Choosing operators to bound an ionization energy: the π electrons of nitrous acid

Nitrous acid (HNO₂, SMILES ON=O, with its heavy atoms numbered from the left). Bond lengths in Å: N–O3 1.19. We keep 4 electrons in 3 atom-centred combinations of RHF/def2-SVP orbitals, and freeze the other 20. They are 1 = p(O1), 2 = p(N), 3 = p(O3).

Let a_p and b_p remove an up and a down electron from orbital p, and E_pq = a_p†a_q + b_p†b_q. Then H = Σ h_pq E_pq + ½ Σ (pq|rs) (E_pq E_rs − δ_qr E_ps) is defined by these rounded integrals, with h_pq = h_qp and (pq|rs) = (qp|rs) = (rs|pq). Any others are set to zero. That can drop small repulsion integrals, apart from their mean field, which we add to h. With that and the rounding, this H is only a model of the active space. Energies are in millihartree.
h11 = −1877, h22 = −1671, h33 = −1642, h12 = −112, h13 = 1, h23 = −162
(11|11) = 791, (11|22) = 356, (11|33) = 239, (22|22) = 765, (22|33) = 395, (33|33) = 811
(12|12) = 4, (23|23) = 6
(11|12) = −6, (11|13) = 5, (11|23) = −4, (22|12) = −9, (22|23) = −10, (33|12) = −5, (33|13) = 4, (33|23) = −9

Let E₁ be the lowest energy of this finite-basis H for 4 electrons with total spin 0 (sector 1), and E₂ that for 3 electrons with total spin 1/2 (sector 2), in the same orbitals. To bound E₂ − E₁ we need both energies from both sides. ⟨H⟩ is linear in the moments γ_pq = ⟨E_pq⟩ and Γ(pq|rs) = ⟨E_pq E_rs⟩ − δ_qr γ_ps, the spin-free one- and two-electron reduced density matrices (RDMs). As H is real, we can take the state to be real, with γ_pq = γ_qp and Γ(pq|rs) = Γ(rs|pq) = Γ(qp|sr). Minimizing ⟨H⟩ over all values of the moments that meet a chosen set of necessary conditions is a semidefinite program, and gives a lower bound (the variational 2-RDM method, or bootstrap).

Our operators are the excitations E_pq, the triplet excitations M_pq = √6 b_p†a_q, the singlet pairs S_pq = b_q a_p + b_p a_q, the triplet pairs T_pq = √6 a_q a_p, the hole pairs S† and T†, and c_p = √2 a_p and c†. The square roots only clear fractions. Averaging a state over all directions of its spin leaves γ and Γ unchanged, so we always do so, for trial states too. Then γ and Γ determine the averages of our operators' products. Normal ordering gives
⟨E_pq†E_rs⟩ = δ_pr γ_qs + Γ(qp|rs)
⟨S_pq†S_rs⟩ = Γ(pr|qs) + Γ(ps|qr)
⟨T_pq†T_rs⟩ = Γ(pr|qs) − Γ(ps|qr)
For holes, add 2δ_pq w_rs + 2δ_rs w_pq − δ_ps w_rq − δ_rq w_ps to each Γ(pq|rs), where w = δ − γ.

The N-representability conditions that we impose are:
- Sum rules, two for the number of electrons and one for the total spin: in sector 1, Σ γ_pp = 4, Σ_r Γ(pq|rr) = 3γ_pq and Σ_r Γ(pr|rq) = 0, and in sector 2, Σ γ_pp = 3, Σ_r Γ(pq|rr) = 2γ_pq and Σ Γ(pq|qp) = 0.
- Box bounds: 0 ≤ γ_pp ≤ 2, 0 ≤ Γ(pp|qq) ≤ 4, and any other γ is within ±1 and Γ within ±2.
- ⟨A†A⟩ ≥ 0 for each single operator A above.
- The square O†O has ⟨O†O⟩ ≥ 0 for every real combination O of the operators in a chosen basis, so that their moment matrix ⟨A†B⟩ is positive semidefinite. It has a block for each type of operator, and the constant 1 counts as type E. Complete blocks give the P (S, T), Q (S†, T†) and G (E, M) conditions. With only two holes, as in sector 1, Q alone would already be exact.

This H is small enough to diagonalize, so we do that first. To make a trial state for each sector, we take the main kets of its exact lowest state, and optimize and round their amplitudes. Each trial state, which we don't normalize, gives an upper bound. In its kets, pq creates the singlet pair a_p†b_q† + a_q†b_p†, pp creates a_p†b_p†, and a lone p creates a_p†.
ψ₁ = 50|11 23⟩ + 45|11 33⟩ + 21|11 22⟩ + 17|12 33⟩ − 16|13 22⟩ + 3|22 33⟩
Its energy is U₁ ≈ −4971.887, and its correlation energy, counted from the determinant of its most occupied natural orbitals, is 38. The orbitals hold 1.87, 0.88 and 1.25 electrons.

ψ₂ = 50|11 3⟩ − 46|23 1⟩ − 36|33 1⟩ − 34|22 1⟩ + 30|12 3⟩ + 24|11 2⟩ + 14|22 3⟩ − 6|33 2⟩
Its energy is U₂ ≈ −4460.975, and its correlation energy, counted from the determinant of its most occupied natural orbitals, is 60. The orbitals hold 1.20, 0.83 and 0.97 electrons. We also solve each sector with complete blocks beforehand, and use those bounds and the exact energies to decide when to stop.

Each sector's gap is its U minus its lower bound, a gain is a rise of that bound, and the window on E₂ − E₁ is the sum of the two gaps. We use one basis for both sectors. We start with an empty basis. The bounds are then −5373 and −4912.

At each step we look for single operators or groups of up to three that would rule out either sector's minimizer, and shortlist them by cheap estimates that use the trial states. We try each candidate by solving both sectors again, and keep the one that narrows the window most per operator. Those that we show or work through are picked afterwards: the winner, the best for each sector alone, and a sample that favours the better ones. We give each with the lowest eigenvalue that its block would have at each sector's minimizer. It can gain only where that is negative. Choices are made before rounding, and ties or very near ties are broken arbitrarily. Gains, losses and computed bounds follow from the rounded gaps, so a very small gain or loss shows as zero. Moments, matrix entries, weights and other diagnostics are each rounded from unrounded values, so they can disagree in the last digits, or show as zero when small. Numbers are computed in floating point unless they are called proved. Proved bounds are rounded outwards, and their differences come from the printed numbers. By the minimizer we mean the optimal moments, taken near their analytic centre if they aren't unique.

The dual solution is a certificate: it writes ⟨H⟩ as the bound plus nonnegative terms, such as weighted squares. A term's slack is its value in ψ, so the slacks add up to the gap and show where the bound, or ψ, falls short. In a tight certificate, an operator's square can therefore have a large weight only if the operator nearly annihilates ψ. A certificate's split into squares isn't unique, so squares that we quote in different places can come from different splits.

Step 1. The gaps are 401 and 451. We try 19 candidates, and show 10.
The minimizer in sector 2 has Γ(22|23) = 2 (0.29 in ψ₂; coefficient −20 in ⟨H⟩, counting every term with this moment), Γ(23|23) = −2 (0.17 in ψ₂; coefficient 6 in ⟨H⟩), Γ(23|32) = −1 (0.40 in ψ₂; coefficient 6 in ⟨H⟩), γ22 = 1, γ23 = 1, γ33 = 1 and Γ(22|22) = 0. For O = E23 − 0.9 E22 + 0.9 E32,
⟨O†O⟩ = [γ33 + Γ(23|32)] + 0.81[γ22 + Γ(22|22)] + 0.81[γ22 + Γ(23|32)] − 1.8[γ23 + Γ(22|23)] + 1.8Γ(23|23) − 1.62Γ(22|23) = 0.00 + 0.81 + 0.00 − 5.40 − 3.60 − 3.24 = −11.43, against 1.3 in ψ₂.
add | eigenvalue in sector 1 | in sector 2 | gain in sector 1 | in sector 2
1, E12 | −0.62 | 0 | 143 | 0
E12, E21, E22 | −4.0 | −3.7 | 20 | 22
E22, E23, E32 | −3.1 | −4.4 | 7 | 35
E23, E32, E33 | −0.39 | −4.4 | 3 | 31
M12, M22, M32 | −7.1 | −8.7 | 16 | 37
M23, M32 | −6.0 | −4.0 | 12 | 8
S22, S23, S33 | −5.3 | −8.0 | 99 | 56
S23, S33 | 0 | −4.0 | 0 | 20
T13, T23 | −1.9 | −1.2 | 198 | 0
c1†, c2† | −0.62 | 0 | 198 | 0
We keep T13 and T23. To see why T23 and T13 go together, note that T23|13 22⟩ = −T13|11 23⟩. These kets have amplitudes −16 and 50 in ψ₁, so they cancel in T23 − 0.32 T13. Its square averages to 0.0089 in ψ₁, against 0.39 for T23 alone. The new certificate in sector 1 has T13 in the square of T23 − 0.44 T13, with weight 97.

Step 2. The gaps are 202.7 and 451. We try 9 candidates, and show 7.
Sector 1. The off-diagonal moments that lower the minimizer's energy most, relative to ψ₁, are γ23 = 1 (0.83 in ψ₁; coefficient −324 in ⟨H⟩), Γ(22|23) = 2 (0.31 in ψ₁; coefficient −20 in ⟨H⟩), Γ(12|22) = 2 (0.20 in ψ₁; coefficient −18 in ⟨H⟩) and Γ(11|13) = −2 (−0.28 in ψ₁; coefficient 10 in ⟨H⟩).
Sector 2. Terms with most slack, taking at most one from each block: 246(1 − γ12) has 114; 347(1 − γ23) has 113; the square of S33† with weight 56 has 27.
Sector 2. Off the diagonal, the energy is lowered most by γ23 = 1 (0.68 in ψ₂; coefficient −324 in ⟨H⟩), γ12 = 1 (0.54 in ψ₂; coefficient −224 in ⟨H⟩), Γ(22|23) = 2 (0.29 in ψ₂; coefficient −20 in ⟨H⟩) and Γ(12|22) = 2 (0.16 in ψ₂; coefficient −18 in ⟨H⟩).
The minimizer in sector 2 has Γ(23|23) = −2 (0.17 in ψ₂; coefficient 6 in ⟨H⟩), Γ(22|23) = 2 (0.29 in ψ₂; coefficient −20 in ⟨H⟩), Γ(23|33) = 2 (0.31 in ψ₂; coefficient −18 in ⟨H⟩), Γ(22|22) = 0, Γ(22|33) = 1, Γ(23|32) = −1 and Γ(33|33) = 0. For O = S22 − S23 + S33,
⟨O†O⟩ = 2Γ(22|22) + [Γ(22|33) + Γ(23|32)] + 2Γ(33|33) − 4Γ(22|23) + 4Γ(23|23) − 4Γ(23|33) = 0.00 + 0.00 + 0.00 − 8.00 − 8.00 − 8.00 = −24.00, against 0.1 in ψ₂.
add | eigenvalue 1 | eigenvalue 2 | gain 1 | gain 2
E22, E23 | −1.6 | −2.5 | 3.3 | 26
E22, E23, E32 | −3.3 | −4.4 | 9.0 | 35
M23, M32, M33 | −6.3 | −4.9 | 67.3 | 24
M31, M32 | −3.6 | −8.1 | 3.1 | 6
S22, S23, S33 | −5.1 | −8.0 | 39.8 | 56
S22†, S33† | −4.0 | −4.0 | 12.0 | 12
T12 | −1.8 | −2.0 | 22.6 | 0
We keep S22, S23 and S33. Note that S22|22 1⟩ = S23|23 1⟩. These kets have amplitudes −34 and −46 in ψ₂, so they cancel in S22 − 0.74 S23. Its square averages to 0.080 in ψ₂, against 0.37 for S22 alone. The new certificate in sector 2 has S23 in the square of S22 + 0.86 S33 − 0.25 S23, with weight 15, and its cross terms with S23 supply −15 of the coefficient −20 of Γ(22|23) in ⟨H⟩.

Step 3. The gaps are 162.9 and 395. We try 12 candidates, and show 6.
The minimizer in sector 2 has Γ(12|12) = −2 (0.10 in ψ₂; coefficient 4 in ⟨H⟩), Γ(11|11) = 0 and Γ(22|22) = 0. For O = S11 + S22,
⟨O†O⟩ = 2Γ(11|11) + 2Γ(22|22) + 4Γ(12|12) = 0.00 + 0.00 − 8.00 = −8.00, against 1.6 in ψ₂.
add | eigenvalue 1 | eigenvalue 2 | gain 1 | gain 2
M21, M31 | −1.0 | −3.5 | 52.5 | 11
S11 | −2.8 | −4.0 | 6.3 | 8
S11, S12 | −4.7 | −7.8 | 21.0 | 28
S12 | −3.3 | −4.0 | 10.5 | 16
S13 | −1.4 | −4.7 | 2.0 | 19
S23†, S33† | −0.27 | −2.0 | 22.6 | 80
We keep S23† and S33†. Note that S33†|22 1⟩ = −S23†|23 1⟩. These kets have amplitudes −34 and −46 in ψ₂, so they cancel in S33† + 0.74 S23†. Its square averages to 0.064 in ψ₂, against 0.48 for S33† alone. The new certificate in sector 2 has S23† in the square of S33† + 0.59 S23†, with weight 77, and its cross terms with S23† supply −182 of the coefficient −324 of γ23 in ⟨H⟩.

Step 4. The gaps are 140.3 and 315. We try 15 candidates, and show 9.
Sector 1. Terms with most slack: the square of T23 − 0.71 T13 with weight 60 has 29; the square of S22† with weight 22 has 21.
Sector 1. Off the diagonal, the energy is lowered most by γ12 = 0.69 (0.38 in ψ₁; coefficient −224 in ⟨H⟩), γ23 = 1 (0.83 in ψ₁; coefficient −324 in ⟨H⟩) and Γ(12|22) = 2 (0.20 in ψ₁; coefficient −18 in ⟨H⟩).
The minimizer in sector 1 has Γ(12|23) = 2 (0.49 in ψ₁; coefficient 0 in ⟨H⟩), Γ(13|22) = −1 (−0.38 in ψ₁; coefficient 0 in ⟨H⟩), Γ(11|22) = 1.55, Γ(12|21) = −0.04, Γ(22|33) = 1.47 and Γ(23|32) = −0.01. For O = T12 − T23,
⟨O†O⟩ = [Γ(11|22) − Γ(12|21)] + [Γ(22|33) − Γ(23|32)] − 2[Γ(12|23) − Γ(13|22)] = 1.59 + 1.48 − 6.00 = −2.93, against 0.90 in ψ₁.
add | eigenvalue 1 | eigenvalue 2 | gain 1 | gain 2
S11 | −3.1 | −4.0 | 7.1 | 8
S11, S12 | −4.8 | −8.1 | 21.6 | 28
S12 | −3.3 | −4.3 | 11.0 | 16
S13 | −1.2 | −4.2 | 1.9 | 16
S13† | −2.9 | −4.6 | 4.6 | 11
S22† | −1.2 | −1.4 | 97.1 | 61
T12 | −1.6 | −1.5 | 32.9 | 0
T13†, T23† | 0 | −2.6 | 0.0 | 148
c1, c2, c3 | −0.48 | −1.0 | 1.9 | 36
We keep S22†, which puts a singlet pair into p(N). The operator S22† + 1.3 S23† puts an electron into the bonding combination of p(N) and p(O3), φ2 + 1.3φ3 (where φ_p is orbital p), which already holds 1.92 electrons. So its square averages to only 0.19 in ψ₁, against 0.95 for S22† alone. The new certificate in sector 1 has S22† in the square of S22† + 0.68 S23† − 0.46 S33†, with weight 73, and its cross terms with S22† supply −199 of the coefficient −324 of γ23 in ⟨H⟩.

Step 5. The gaps are 43.2 and 254.3. We try 14 candidates, and show 5.
Sector 2. Terms with most slack: 246(1 − γ12) has 114.
Sector 2. Off the diagonal, the energy is lowered most by γ12 = 1 (0.54 in ψ₂; coefficient −224 in ⟨H⟩), γ23 = 0.87 (0.68 in ψ₂; coefficient −324 in ⟨H⟩) and Γ(12|22) = 2 (0.16 in ψ₂; coefficient −18 in ⟨H⟩).
The minimizer in sector 2 has Γ(12|22) = 2 (0.16 in ψ₂; coefficient −18 in ⟨H⟩), Γ(12|21) = −0.95 (0.05 in ψ₂; coefficient 4 in ⟨H⟩), γ11 = 1, γ12 = 1, γ22 = 0.95 and Γ(22|22) = 0.21. For O = E21 − 0.8 E22,
⟨O†O⟩ = [γ11 + Γ(12|21)] + 0.64[γ22 + Γ(22|22)] − 1.6[γ12 + Γ(12|22)] = 0.05 + 0.74 − 4.80 = −4.01, against 0.78 in ψ₂.
add | eigenvalue 1 | eigenvalue 2 | gain 1 | gain 2
E21, E22 | −1.3 | −2.4 | 7.5 | 19.2
S11† | −3.7 | −3.8 | 7.9 | 8.0
S12† | −3.7 | −3.5 | 16.9 | 13.1
T12 | −1.9 | −1.4 | 1.4 | 0.0
T13†, T23† | 0 | −2.6 | 0.0 | 123.3
We keep T13† and T23†. The new certificate in sector 2 has T13† in the square of T23† + 0.71 T13†, with weight 58.

Step 6. The gaps are 43.2 and 131.0. We try 15 candidates, and show 9.
The minimizer in sector 1 has Γ(12|22) = 2 (0.20 in ψ₁; coefficient −18 in ⟨H⟩), γ11 = 1.86, γ12 = 0.40, γ22 = 0.88, Γ(11|22) = 1.57, Γ(12|21) = −0.66 and Γ(22|22) = 0.20. For O = S12† − 0.9 S22†,
⟨O†O⟩ = [2 − γ11 − γ22 + Γ(11|22) + Γ(12|21)] + 0.81[4 − 4γ22 + 2Γ(22|22)] − 1.8[2Γ(12|22) − 2γ12] = 0.17 + 0.71 − 5.76 = −4.88, against 1.5 in ψ₁.
add | eigenvalue 1 | eigenvalue 2 | gain 1 | gain 2
E11, E13 | −1.6 | −2.5 | 4.3 | 21.2
E12, E32 | −1.3 | 0.87 | 11.8 | 0.0
M12, M13, M22 | −5.6 | −5.0 | 19.1 | 12.7
S12 | −3.4 | −3.2 | 10.1 | 10.2
S13 | −1.8 | −4.4 | 2.3 | 18.3
S11† | −3.7 | −3.9 | 7.9 | 8.0
S12† | −3.7 | −2.7 | 16.9 | 8.1
S13† | −3.2 | −4.0 | 4.7 | 11.6
T12† | 0 | −4.9 | 0.0 | 16.7
We keep S12†, which puts a singlet pair into p(O1) and p(N). The operator S12† − 0.4 S23† puts an electron into the combination of orbitals φ1 − 0.4φ3, which already holds 1.98 electrons. So its square averages to only 0.0042 in ψ₁, against 0.13 for S12† alone. The new certificate in sector 1 has S12† in the square of S23† − 0.91 S12† + 0.75 S22†, with weight 2.2, and its cross terms with S12† supply −6.0 of the coefficient −18 of Γ(12|22) in ⟨H⟩.

Step 7. The gaps are 26.29 and 122.9. We try 14 candidates, and show 8.
Sector 1. Slack in each block or other part of the certificate, leaving out any that rounds to zero: box bounds 21.6, single operators 0.4, S 2.9, S† 0.2, T 1.2.
Sector 1. Terms with most slack: 4.0(2 + Γ(12|12)) has 8; 10(1 + γ13) has 7; 2.0(2 + Γ(11|13)) has 3.4.
The minimizer in sector 2 has Γ(12|22) = 0.67 (0.16 in ψ₂; coefficient −18 in ⟨H⟩), Γ(11|22) = 1.00, Γ(12|21) = 1.00 and Γ(22|22) = 0.12. For O = S22 − 0.5 S12,
⟨O†O⟩ = 2Γ(22|22) + 0.25[Γ(11|22) + Γ(12|21)] − 2Γ(12|22) = 0.24 + 0.50 − 1.34 = −0.60, against 0.28 in ψ₂.
add | eigenvalue 1 | eigenvalue 2 | gain 1 | gain 2
E11, E13, E22 | −1.8 | −3.6 | 9.61 | 22.8
M11, M13 | −2.6 | −0.54 | 1.76 | 1.5
S11 | −2.4 | −3.9 | 5.62 | 7.9
S12 | −0.27 | −0.75 | 7.68 | 36.0
S13 | −2.5 | −4.4 | 3.78 | 14.7
S11† | −4.5 | −4.1 | 10.76 | 9.7
T12† | 0 | −6.8 | 0.00 | 26.9
c1†, c3† | −0.60 | −0.0022 | 6.67 | 0.0
We keep S12, which takes a singlet pair from p(O1) and p(N). Note that S22|22 3⟩ = S12|12 3⟩. These kets have amplitudes 14 and 30 in ψ₂, so they cancel in S22 − 0.47 S12. Its square averages to 0.27 in ψ₂, against 0.37 for S22 alone. The new certificate in sector 2 has S12 in the square of S22 − 0.55 S33 − 0.41 S12 − 0.05 S23, with weight 57.

Step 8. The gaps are 18.61 and 86.9. We try 13 candidates, and show 8.
Sector 1. Slack by part: box bounds 14.4, single operators 0.4, S 2.3, S† 0.3, T 1.2.
Sector 1. Off the diagonal, the energy is lowered most by Γ(11|13) = −2 (−0.28 in ψ₁; coefficient 10 in ⟨H⟩), Γ(11|12) = 1.79 (0.37 in ψ₁; coefficient −12 in ⟨H⟩), Γ(12|12) = −2 (0.03 in ψ₁; coefficient 4 in ⟨H⟩) and γ12 = 0.407 (0.377 in ψ₁; coefficient −224 in ⟨H⟩).
The minimizer in sector 1 has Γ(12|12) = −2 (0.03 in ψ₁; coefficient 4 in ⟨H⟩), γ11 = 1.85, γ22 = 0.89 and Γ(12|21) = −0.65. For O = E12 + 0.8 E21,
⟨O†O⟩ = [γ22 + Γ(12|21)] + 0.64[γ11 + Γ(12|21)] + 1.6Γ(12|12) = 0.24 + 0.77 − 3.20 = −2.19, against 1.0 in ψ₁.
add | eigenvalue 1 | eigenvalue 2 | gain 1 | gain 2
E12, E21 | −1.3 | −0.26 | 5.84 | 1.0
E31, E33 | −0.058 | −2.3 | 0.11 | 13.3
S13 | −3.6 | −3.9 | 5.94 | 15.3
S11† | −4.5 | −3.9 | 10.75 | 10.3
S11†, S13† | −6.8 | −5.2 | 18.59 | 40.1
S13† | −4.3 | −3.6 | 8.01 | 10.2
T12 | −0.050 | −3.7 | 0.77 | 14.4
T12† | 0 | −6.6 | 0.00 | 25.4
We keep S11† and S13†. The new certificate in sector 2 has S13† in the square of S13† + 0.26 S23† + 0.05 S11† + 0.04 S33†, with weight 48, and its cross terms with S13† supply all of the coefficient 10 of Γ(11|13) in ⟨H⟩.

Step 9. The gaps are 0.018 and 46.8. We try 8 candidates.
Sector 1. Slack by part: S† 0.018.
Sector 1. Terms with most slack: the square of S13† + 0.72 S12† + 0.33 S33† + 0.16 S23† + … with weight 204 has 0.018.
The minimizer in sector 2 has γ13 = −1 (0.11 in ψ₂; coefficient 2 in ⟨H⟩). For A = T12† and B = T23†,
⟨A†A⟩ = 6 − 3γ11 − 3γ22 + Γ(11|22) − Γ(12|21) = 0.81
⟨A†B⟩ = 3γ13 + Γ(12|23) − Γ(13|22) = −3.07, ⟨B†B⟩ = 6 − 3γ22 − 3γ33 + Γ(22|33) − Γ(23|32) = 0.63
So O = A + B has ⟨O†O⟩ = −4.7, against 2.8 in ψ₂.
add | eigenvalue 1 | eigenvalue 2 | gain 1 | gain 2
E11, E13 | 0.10 | −1.3 | 0.000 | 17.5
E31, E33 | 0.61 | −1.2 | 0.000 | 14.9
M21, M22, M23 | 0 | −2.2 | 0.000 | 24.7
S11 | 0.0025 | −0.44 | 0.000 | 15.4
S11, S13 | 0.0005 | −2.6 | 0.000 | 42.9
S13 | 0.0023 | −1.7 | 0.000 | 21.9
T12 | 0.0059 | −0.28 | 0.000 | 9.1
T12† | 0 | −2.8 | 0.000 | 25.4
We keep T12†, which puts a triplet pair into p(O1) and p(N).

Step 10. The gaps are 0.018 and 21.40. We try 6 candidates.
The minimizer in sector 2 has Γ(11|12) = 0.53 (0.42 in ψ₂; coefficient −12 in ⟨H⟩), Γ(11|11) = 0.29 (0.42 in ψ₂), Γ(11|22) = 0.89 and Γ(12|21) = 0.09. For O = S11 − 0.8 S12,
⟨O†O⟩ = 2Γ(11|11) + 0.64[Γ(11|22) + Γ(12|21)] − 3.2Γ(11|12) = 0.58 + 0.63 − 1.70 = −0.49, against 0.071 in ψ₂.
add | eigenvalue 1 | eigenvalue 2 | gain 1 | gain 2
E11, E12, E13 | 0.012 | −0.22 | 0.000 | 5.41
E11, E12, E33 | 0.020 | −0.10 | 0.000 | 2.02
E12, E13 | 0.13 | −0.049 | 0.000 | 0.09
S11 | 0.0025 | −0.37 | 0.000 | 11.15
S13 | 0.0023 | −0.22 | 0.000 | 5.96
T12 | 0.0059 | −0.12 | 0.000 | 3.48
We keep S11, which takes a singlet pair from p(O1).

Step 11. The gaps are 0.018 and 10.25. We try 6 candidates.
Sector 2. Slack by part: S 1.3, S† 4.6, T 2.0, T† 2.4.
Sector 2. Terms with most slack: the square of S33† + 0.94 S23† + 0.71 S13† + 0.61 S22† + … with weight 38 has 3.4; the square of T23 − 0.25 T13 with weight 28 has 2.0; the square of T13† + 0.98 T12† + 0.48 T23† with weight 11 has 1.9.
The minimizer in sector 2 has Γ(23|32) = 0.538 (0.40 in ψ₂; coefficient 6 in ⟨H⟩), Γ(12|23) = 0.348 (0.26 in ψ₂; coefficient 0 in ⟨H⟩), Γ(11|22) = 0.89, Γ(12|21) = 0.00, Γ(13|22) = −0.024 and Γ(22|33) = 0.660. For O = T23 − 0.4 T12,
⟨O†O⟩ = [Γ(22|33) − Γ(23|32)] + 0.16[Γ(11|22) − Γ(12|21)] − 0.8[Γ(12|23) − Γ(13|22)] = 0.122 + 0.142 − 0.298 = −0.034, against 0.12 in ψ₂.
add | eigenvalue 1 | eigenvalue 2 | gain 1 | gain 2
E11, E12, E13 | 0.012 | −0.19 | 0.000 | 5.92
E12, E13 | 0.13 | −0.16 | 0.000 | 3.77
M12, M22, M32 | 0 | −0.028 | 0.000 | 0.30
M21, M22, M23 | 0 | −0.0080 | 0.000 | 0.01
S13 | 0.0005 | −0.23 | 0.000 | 6.31
T12 | 0.0059 | −0.033 | 0.000 | 0.89
We keep S13, which takes a singlet pair from p(O1) and p(O3). Note that S13|33 1⟩ = −0.5 S12|12 3⟩. These kets have amplitudes −36 and 30 in ψ₂, so they cancel in S13 − 0.6 S12. Its square averages to 0.14 in ψ₂, against 0.28 for S13 alone. The new certificate in sector 2 has S13 in the square of S13 − 0.55 S12 + 0.18 S11 − 0.15 S23 + …, with weight 35.

With 17 operators added, the gaps are 0.018 and 3.94. We stop here, because our limited search finds no candidate that gains much per operator, though a wider one might. Complete blocks would leave 0.018 and 2.862. This is what each of the earlier choices is now worth:
operators | loss in sector 1 if removed | in sector 2
T13, T23 | 0.000 | 0.00
S22, S23, S33 | 0.000 | 100.6
S23†, S33† | 80.4 | 226.7
S22† | 51.6 | 68.1
T13†, T23† | 0.000 | 0.00
S12† | 4.07 | 14.46
S12 | 0.000 | 30.1
S11†, S13† | 6.52 | 25.71
T12† | 0.000 | 0.00
S11 | 0.000 | 11.50

The sum-of-squares certificate for the conditions that we chose, rounded to rational numbers and verified in exact arithmetic, proves E₁ ≥ −4971.905. These are some of its main squares:
weight | operator | slack
372 | S11† + 0.18 S12† + … | 0.0001
303 | S13† + 0.31 S12† + 0.22 S23† + … | 0.012
246 | S12† + 0.26 S22† − 0.1 S23† + … | 0.003
212 | S33† + 0.43 S23† + … | 0.002

The sum-of-squares certificate for the conditions that we chose, rounded to rational numbers and verified in exact arithmetic, proves E₂ ≥ −4464.92. These are some of its main squares:
weight | operator | slack
99 | S33 − 0.55 S23 + 0.12 S12 − 0.09 S22 + … | 0.13
77 | S33† + 0.68 S23† − 0.17 S12† + 0.14 S22† + … | 1.70
46 | S12 − 0.79 S11 − 0.47 S13 − 0.1 S23 | 0.99
28 | S22† + 0.74 S12† + 0.52 S23† | 0.18

With the trial states, we have proved −4971.91 ≤ E₁ ≤ −4971.88 and −4464.92 ≤ E₂ ≤ −4460.97, and so 506.96 ≤ E₂ − E₁ ≤ 510.94. In particular, sector 1 is the lower. This holds for this rounded H, and is not a bound for the real molecule. Our earlier diagonalization gave E₂ − E₁ ≈ 510.91.